An entropy bound for a polygonal well

(a) A particle in the plane has H = −∇² + N² (ħ²/2m = 1), where N = max[|−3x|, |x − 3y|]. Enclose its lowest energy E₀.
(b) As in (a), with N = max[|y − 6x|, |x − 3y|].

Bounds are rounded outwards (lower ones down, upper ones up). Percentage gaps come from the rounded numbers as printed.

(a) Cut the polygon N ≤ 1 into triangles from the origin, which come in opposite pairs. Half of the polygon's sides are
  −3x = 1 from (−1/3, 2/9) to (−1/3, −4/9): area 1/9, |∇N|² = 9
  x − 3y = 1 from (−1/3, −4/9) to (1/3, −2/9): area 1/9, |∇N|² = 10
So its area is A = 2(1/9 + 1/9) = 4/9, and |∇N|² has the mean μ = 2(1 + 10/9)/(4/9) = 19/2.

The logarithmic Sobolev inequality and Gibbs's principle give βE₀ ≥ 2 + ln(πβ/Z) for every β > 0, where Z = ∫exp(−βN²) = A/β. The best β makes the right side 2. The logarithmic Sobolev bound is E₀ ≥ 2√(π/A) = 2√(9π/4) = 3√π > 5.31.

A maximum exceeds an average, so N² ≥ (1/2)(−3x)² + (1/2)(x − 3y)² = 5x² − 3xy + 9y²/2. With that oscillator's matrix M, E₀ ≥ √(tr M + 2√det M) = √(19/2 + 2√(81/4)) = √74/2 > 4.30, which is worse.

The state exp(−aN²/2) has the energy μa + 1/a. The best width of the trial state gives E₀ ≤ 2√μ = 2√(19/2) = √38 < 6.17.

So 5.31 ≤ E₀ ≤ 6.17, a gap of 14% of the upper bound. A grid gives about 5.46 (uncertified).

(b) Half of the polygon's sides are
  y − 6x = 1 from (−2/17, 5/17) to (−4/17, −7/17): area 1/17, |∇N|² = 37
  x − 3y = 1 from (−4/17, −7/17) to (2/17, −5/17): area 1/17, |∇N|² = 10
So its area is A = 2(1/17 + 1/17) = 4/17, and |∇N|² has the mean μ = 2(37/17 + 10/17)/(4/17) = 47/2.

The logarithmic Sobolev bound is E₀ ≥ 2√(π/A) = 2√(17π/4) = √17·√π > 7.30.

A maximum exceeds an average, so N² ≥ (3/4)(y − 6x)² + (1/4)(x − 3y)² = 109x²/4 − 21xy/2 + 3y². With that oscillator's matrix M, E₀ ≥ √(tr M + 2√det M) = √(121/4 + 2√(867/16)) > 6.70, which is worse.

The best width of the trial state gives E₀ ≤ 2√μ = 2√(47/2) = √94 < 9.70.

So 7.30 ≤ E₀ ≤ 9.70, a gap of 25% of the upper bound. A grid gives about 8.15 (uncertified).